Thermal magnetization of the spin-½ transverse-field Ising antiferromagnet on the ruby lattice at T = 4

The infinite ruby lattice has sites A to F in each cell (x,y). The bonds are A–B, A–C, A–D(−1,0), A–E(0,−1), B–C, B–D, B–F(0,−1), C–E, C–F(−1,0), D–E, D–F, E–F and their translates, where a bare letter means cell 0. Each site has Pauli matrices X, Y, Z, and H is the sum of XᵢXⱼ over bonds and −Zᵢ over sites. Bound ⟨Z₁⟩, where spin 1 is on A, in any equilibrium state at temperature T = 4 that has all of H's symmetries.

Bounds are rounded outwards (lower ones down, upper ones up), unless marked "about". Gaps come from the printed numbers.

In equilibrium no local operator a can lower the free energy, which gives the energy–entropy balance ⟨a†[H,a]⟩/T ≥ ⟨a†a⟩ ln(⟨a†a⟩/⟨aa†⟩). The right side is convex, and so at least its tangent (1 + t)⟨a†a⟩ − c⟨aa†⟩ whenever c ≥ eᵗ.

Number the nearby sites 2 = B, 3 = C, 4 = D(−1,0), 5 = E(0,−1), 6 = D, 7 = F(0,−1). Then [H, X₁] = −2iY₁ and [H, Z₁] = −2iY₁X₂ − 2iY₁X₃ − 2iY₁X₄ − 2iY₁X₅, and so on. Symmetry, with complex conjugation, reduces the averages needed below to m₁ = ⟨Z₁⟩, m₂ = ⟨X₁X₂⟩ and m₃ = ⟨X₁X₄⟩. Each inequality is scaled to whole numbers.

For a lower bound:
a = X₁X₂ has ⟨a†a⟩ = 1, ⟨aa†⟩ = 1 and ⟨a†[H,a]⟩ = 4m₁, and with t = 0, c = 1 gives m₁ ≥ 0.
So m₁ ≥ 0.

For an upper bound:
a = X₂ − iY₂ has ⟨a†a⟩ = 2 + 2m₁, ⟨aa†⟩ = 2 − 2m₁ and ⟨a†[H,a]⟩ = 4 + 4m₁ − 4m₂ − 4m₃, and with t = 1, c = 11/4 gives 5 − 17m₁ − 2m₂ − 2m₃ ≥ 0.
The positive operator (1 + X₂X₃)(1 + X₁X₃) gives 1 + 3m₂ ≥ 0.
Added with weights 3, 2, these make 17 − 51m₁ − 6m₃ ≥ 0. As no m exceeds 1 in size, m₁ ≤ 23/51, about 0.451.

Imposing this for every a on k connected sites, at 12 equally spaced t up to ±1.1, with stationarity and positive density matrices on k + 1 sites, is a semidefinite program. Gaps are relative to the last interval's midpoint, 0.234.
k | shapes of k sites | unknown averages | m₁ ≥ | m₁ ≤ | gap | time
1 | 1 | 7 | 0.095 | 0.435 | 145% | 0.06 s
2 | 2 | 38 | 0.149 | 0.316 | 71% | 0.2 s
3 | 4 | 311 | 0.176 | 0.291 | 49% | 7 s

At k = 3, the range is [−0.837, 0.868] without the balance inequalities, [0.176, 0.533] with only the negative t, [0.147, 0.291] with only the positive t, and [0.171, 0.294] with four t up to ±0.9. Leaving out stationarity gives [0.170, 0.298]. At other temperatures, with the t spaced to suit, it is [0.057, 0.067] at T = 16, [0.105, 0.141] at T = 8, [0.251, 0.526] at T = 2 and [0.298, 0.759] at T = 1.